Six spin-½ electrons on Haldane's sphere at 2l = 8 with gate-screened repulsion in graphene's n = 1 level, total spin 1

N = 6 spin-½ electrons share the 9 orbitals of one Landau level on a sphere, a finite shell with l = 4. That is the value 2l = 2 N − 4 of the Haldane–Rezayi ν = 1/2 state. With n_m the number of pairs of angular momentum 2l − m (spin triplets for odd m, singlets otherwise), and Haldane's pseudopotentials V_m as coefficients,
H = 0.4724 n₀ + 0.2839 n₁ + 0.1831 n₂ + 0.104 n₃ + 0.0747 n₄ + 0.0597 n₅ + 0.0513 n₆ + 0.0468 n₇ + 0.0447 n₈.
These are the rounded values for 1/r − 1/√(r² + 4) (in units of e²/εℓ) in graphene's n = 1 level (equal parts of n = 0 and n = 1), with r the chord in magnetic lengths ℓ and radius √(7/2). There is no neutralizing background. Bound the lowest energy E with total spin S = 1.

Bounds are rounded outwards (lower ones down, upper ones up), and the certificate's constant down. Gaps come from the printed numbers, and the shares of the excess are rounded to sum to 100%.

The 9 numbers n_m ≥ 0 sum to 15, of which S(S + 1)/2 + 3N(N − 2)/8 = 10 are triplets. Spread evenly over the pair states they give 2.921, the mean energy of all 3,402 states with S = S_z = 1. The best S = 1 vector in 328 occupation states (30 ms) gives E ≤ 2.205. Gaps to the upper bound are given as shares of the 0.716 gained below that mean.

Minimizing ⟨H⟩ over mean n_m, under conditions that every state obeys, bounds E from below. The rank-k density multipole has the square G_k = 6 + 2 Σ R_k(m) n_m ≥ 0, where the 6j symbol in R_k(m) = 9(−1)^m{4 4 8−m; 4 4 k} makes it a polynomial in x = (8 − m)(9 − m)/40 − 1: R₁ = x, R₂ = (120 x² + 3 x − 40)/77. The spin density gives G′_k = 18 + 2 (Σ_triplet − 3 Σ_singlet) R_k n_m ≥ 0.
With G₁ alone, the minimum 1.807 has n₂ = 40/11, n₃ = 10 and n₄ = 15/11, where R₁ ≈ 0.050, −0.250, −0.500 and G₁ = 0.
With G₁ and G₂ alone, the minimum 2.093 has n₁ ≈ 2.52, n₂ = 30/11, n₃ ≈ 7.48 and n₈ = 25/11, where R₂ ≈ −0.255, −0.514, −0.432, 1.000 and G₁ = G₂ = 0.
With G₁, …, G₅ alone, the minimum 2.097 has n₁ ≈ 2.66, n₂ ≈ 2.54, n₃ ≈ 7.34, n₆ ≈ 0.731 and n₈ ≈ 1.73, where R₅ ≈ −0.182, 0.421, −0.295, 0.432, −1.000 and G₁ = G₂ = G₅ = 0.
Each row gives the bound, and the multipole that its minimum violates most (relative to its constant term), both from unrounded n_m.
conditions | E ≥ | gap | worst multipole | time
G_k, k ≤ 1 | 1.807 | 56% | G₂ = −6.8 | <1 ms
G_k, k ≤ 2 | 2.093 | 16% | G′₆ = −5.6 | <1 ms
G_k, k ≤ 3 | 2.093 | 16% | G′₆ = −5.6 | <1 ms
G_k, k ≤ 4 | 2.093 | 16% | G′₆ = −5.6 | <1 ms
G_k, k ≤ 5 | 2.097 | 15% | all ≥ 0 | 1 ms
all G_k, G′_k | 2.097 | 15% | all ≥ 0 | 2 ms
Onsager's choice, subtracting the potential's own multipole expansion, gives 2.046 (gap 22%).

A rounded certificate for the full linear program subtracts
0.1261 G₁ + 0.0437 G₂ + 0.0021 G₅ − 0.0076 (triplets − 10)
from H, leaving the constant −1.10740 and pair energies ≥ 0.21361. So E ≥ 15·0.21361 − 1.10740 ≥ 2.096. The best trial state's excess of 0.109 over that sits, by unrounded values, in G₂ (52%), n₅ (19%), G₁ (12%), G₅ (9%) and n₇ (4%), with the other 4% in smaller terms. The unrounded certificate, which isn't printed, proves the stronger 2.097.

For cubic O, O†O + OO† has no three-body part, so it constrains the n_m too. Its positivity for O = a†a†a† (T1: 18 blocks up to 3×3, 30 ms) leaves the bound as it is. Adding O = a†a†a (T2: 24 blocks up to 9×9, 70 ms) gives 2.150 (gap 7.7%). In all, 2.150 ≤ E ≤ 2.205, with the lower bound from the run with T2, whose own certificate isn't printed.

The mean n_m at each optimum, and the structure factor from all the unrounded n_m (uncertified):
m | x | spread evenly | linear program | + T1, T2 | best trial
0 | 0.80 | 1.89 | 0 | 0.00 | 0.17
1 | 0.40 | 4.17 | 2.66 | 3.43 | 3.38
2 | 0.05 | 1.44 | 2.54 | 2.20 | 2.41
3 | −0.25 | 3.06 | 7.34 | 4.68 | 3.97
4 | −0.50 | 1.00 | 0 | 1.66 | 1.51
5 | −0.70 | 1.94 | 0 | 1.25 | 1.99
6 | −0.85 | 0.56 | 0.73 | 0.88 | 0.71
7 | −0.95 | 0.83 | 0 | 0.63 | 0.66
8 | −1.00 | 0.11 | 1.73 | 0.26 | 0.18
G_k/6 for k = 1, …, 8, linear program: 0, 0, 0.57, 2.21, 0, 0.55, 0.08, 1.64.
+ T1, T2: 0.00, 0.10, 0.87, 1.09, 0.60, 0.63, 0.82, 0.97.
Best trial: 0.02, 0.21, 0.87, 0.94, 0.80, 0.76, 0.74, 0.85.

The same conditions, spin by spin:
S | E ≥ | E ≤
0 | 2.154 | 2.191
1 | 2.150 | 2.205
2 | 2.142 | 2.225
3 | 2.139 | 2.231
No spin is excluded for the ground state. A Zeeman term −B S_z forces S = 3 when B > 0.089.